Conserved strings in an Ising model with transverse fields on some sites on a triangular prism

Each site has a spin ½ with Pauli matrices X, Y, Z, and a string is a product of these. Find the lowest eigenvalue E₀, and the next, of
  (a) H = Z₁Z₂ + Z₁Z₃ − Z₁Z₄ + Z₂Z₃ − Z₂Z₅ − Z₃Z₆ + Z₄Z₅ − Z₄Z₆ − Z₅Z₆ − 4X₅
  (b) H = −2Z₁Z₂ − 2Z₁Z₃ − 3Z₁Z₄ − 2Z₂Z₃ − 3Z₂Z₅ − 3Z₃Z₆ − 2Z₄Z₅ − 2Z₄Z₆ − 2Z₅Z₆ − X₁ − 3X₆
  (c) H = −3Z₁Z₂ − 3Z₁Z₃ − 3Z₁Z₄ − 3Z₂Z₃ − 3Z₂Z₅ − 3Z₃Z₆ − 3Z₄Z₅ − 3Z₄Z₆ − 3Z₅Z₆ − 3X₃ − X₄

Lower bounds are rounded down. Percentages come from the rounded numbers as printed.

(a) A sum Σ aP of mutually anticommuting strings squares to Σ a², so it is at least −√(Σ a²). Splitting the terms into such groups,
  −4X₅ − Z₂Z₅ ≥ −√(16 + 1) = −√17
  Z₁Z₂ + Z₁Z₃ + Z₂Z₃ − Z₁Z₄ + Z₄Z₅ − Z₃Z₆ − Z₄Z₆ − Z₅Z₆ ≥ −8 (term by term)
and E₀ ≥ −8 − √17 ≥ −12.1232.

The independent strings q₁ = Z₁Z₂, q₂ = Z₁Z₃, q₃ = Z₁Z₄ and q₄ = Z₂Z₆ commute with each other and with every term, so each can be set to ±1. Since Z₄Z₅ = q₁q₃·Z₂Z₅, Z₅Z₆ = q₄·Z₂Z₅, Z₁Z₂ = q₁, Z₁Z₃ = q₂, Z₁Z₄ = q₃, Z₂Z₃ = q₁q₂, Z₃Z₆ = q₁q₂q₄, Z₄Z₆ = q₁q₃q₄,
  H = q₁ + q₂ − q₃ + q₁q₂ − q₁q₂q₄ − q₁q₃q₄ + (−1 + q₁q₃ − q₄)Z₂Z₅ − 4X₅.
Here Z₂Z₅ and X₅ anticommute. In a sector their sum is traceless, and gives a square root with either sign.

Each row is a sector. Its lowest level is the constant, if any, minus the length of each vector of coefficients.
q₁ q₂ q₃ q₄ | constant | coefficients of Z₂Z₅, X₅ | lowest level
+ + + + | 0 | (−1, −4) | −√17 ≈ −4.123
+ + + − | 4 | (1, −4) | 4 − √17 ≈ −0.123
+ + − + | 4 | (−3, −4) | −1
+ + − − | 4 | (−1, −4) | 4 − √17 ≈ −0.123
+ − + + | −2 | (−1, −4) | −2 − √17 ≈ −6.123
+ − + − | −2 | (1, −4) | −2 − √17 ≈ −6.123
+ − − + | 2 | (−3, −4) | −3
+ − − − | −2 | (−1, −4) | −2 − √17 ≈ −6.123
− + + + | 0 | (−3, −4) | −5
− + + − | −4 | (−1, −4) | −4 − √17 ≈ −8.123
− + − + | 0 | (−1, −4) | −√17 ≈ −4.123
− + − − | 0 | (1, −4) | −√17 ≈ −4.123
− − + + | −2 | (−3, −4) | −7
− − + − | −2 | (−1, −4) | −2 − √17 ≈ −6.123
− − − + | −2 | (−1, −4) | −2 − √17 ≈ −6.123
− − − − | 2 | (1, −4) | 2 − √17 ≈ −2.123

Each choice of the q's and of the roots' signs holds two states. So E₀ = −4 − √17 ≈ −8.1231, with two states. The next level is −7, and the gap is −3 + √17 ≈ 1.1231. The first bound was 49% too low.

(b) Grouping the terms,
  −X₁ − 3Z₁Z₄ ≥ −√(1 + 9) = −√10
  −3X₆ − 3Z₃Z₆ ≥ −√(9 + 9) = −3√2
  −2Z₁Z₂ − 2Z₁Z₃ − 2Z₂Z₃ − 3Z₂Z₅ − 2Z₄Z₅ − 2Z₄Z₆ − 2Z₅Z₆ ≥ −15 (term by term)
and E₀ ≥ −15 − 3√2 − √10 ≥ −22.4050.

The independent strings q₁ = Z₂Z₃, q₂ = Z₂Z₄ and q₃ = Z₂Z₅ commute with each other and with every term, so each can be set to ±1. Since Z₁Z₃ = q₁·Z₁Z₂, Z₁Z₄ = q₂·Z₁Z₂, Z₄Z₆ = q₁q₂·Z₃Z₆, Z₅Z₆ = q₁q₃·Z₃Z₆, Z₂Z₃ = q₁, Z₂Z₅ = q₃, Z₄Z₅ = q₂q₃,
  H = −2q₁ − 3q₃ − 2q₂q₃ + (−2 − 2q₁ − 3q₂)Z₁Z₂ − X₁ + (−3 − 2q₁q₂ − 2q₁q₃)Z₃Z₆ − 3X₆.
Here Z₁Z₂ and X₁ anticommute, and Z₃Z₆ and X₆ anticommute, while the two groups commute. In a sector both groups and their product are traceless, so each gives a square root with either sign.

q₁ q₂ q₃ | constant | coefficients of Z₁Z₂, X₁ | coefficients of Z₃Z₆, X₆ | lowest level
+ + + | −7 | (−7, −1) | (−7, −3) | −7 − 5√2 − √58 ≈ −21.687
+ + − | 3 | (−7, −1) | (−3, −3) | 3 − 8√2 ≈ −8.314
+ − + | −3 | (−1, −1) | (−3, −3) | −3 − 4√2 ≈ −8.657
+ − − | −1 | (−1, −1) | (1, −3) | −1 − √2 − √10 ≈ −5.576
− + + | −3 | (−3, −1) | (1, −3) | −3 − 2√10 ≈ −9.325
− + − | 7 | (−3, −1) | (−3, −3) | 7 − 3√2 − √10 ≈ −0.405
− − + | 1 | (3, −1) | (−3, −3) | 1 − 3√2 − √10 ≈ −6.405
− − − | 3 | (3, −1) | (−7, −3) | 3 − √10 − √58 ≈ −7.778

Each choice of the q's and of the roots' signs holds two states. So E₀ = −7 − 5√2 − √58 ≈ −21.6868, with two states. The next level is −3 − 2√10, and the gap is 4 + 5√2 − 2√10 + √58 ≈ 12.3623. The first bound was 3.3% too low.

(c) Grouping the terms,
  −3X₃ − 3Z₁Z₃ ≥ −√(9 + 9) = −3√2
  −X₄ − 3Z₁Z₄ ≥ −√(1 + 9) = −√10
  −3Z₁Z₂ − 3Z₂Z₃ − 3Z₂Z₅ − 3Z₄Z₅ − 3Z₃Z₆ − 3Z₄Z₆ − 3Z₅Z₆ ≥ −21 (term by term)
and E₀ ≥ −21 − 3√2 − √10 ≥ −28.4050.

The independent strings q₁ = Z₁Z₂, q₂ = Z₁Z₅ and q₃ = Z₁Z₆ commute with each other and with every term, so each can be set to ±1. Since Z₂Z₃ = q₁·Z₁Z₃, Z₃Z₆ = q₃·Z₁Z₃, Z₄Z₅ = q₂·Z₁Z₄, Z₄Z₆ = q₃·Z₁Z₄, Z₁Z₂ = q₁, Z₂Z₅ = q₁q₂, Z₅Z₆ = q₂q₃,
  H = −3q₁ − 3q₁q₂ − 3q₂q₃ + (−3 − 3q₁ − 3q₃)Z₁Z₃ − 3X₃ + (−3 − 3q₂ − 3q₃)Z₁Z₄ − X₄.
Here Z₁Z₃ and X₃ anticommute, and Z₁Z₄ and X₄ anticommute, while the two groups commute. In a sector both groups and their product are traceless, so each gives a square root with either sign.

q₁ q₂ q₃ | constant | coefficients of Z₁Z₃, X₃ | coefficients of Z₁Z₄, X₄ | lowest level
+ + + | −9 | (−9, −3) | (−9, −1) | −9 − 3√10 − √82 ≈ −27.542
+ + − | −3 | (−3, −3) | (−3, −1) | −3 − 3√2 − √10 ≈ −10.405
+ − + | 3 | (−9, −3) | (−3, −1) | 3 − 4√10 ≈ −9.649
+ − − | −3 | (−3, −3) | (3, −1) | −3 − 3√2 − √10 ≈ −10.405
− + + | 3 | (−3, −3) | (−9, −1) | 3 − 3√2 − √82 ≈ −10.298
− + − | 9 | (3, −3) | (−3, −1) | 9 − 3√2 − √10 ≈ 1.595
− − + | 3 | (−3, −3) | (−3, −1) | 3 − 3√2 − √10 ≈ −4.405
− − − | −3 | (3, −3) | (3, −1) | −3 − 3√2 − √10 ≈ −10.405

Each choice of the q's and of the roots' signs holds two states. So E₀ = −9 − 3√10 − √82 ≈ −27.5422, with two states. The next level is −3 − 3√2 − √10, and the gap is 6 − 3√2 + 2√10 + √82 ≈ 17.1373. The first bound was 3.1% too low.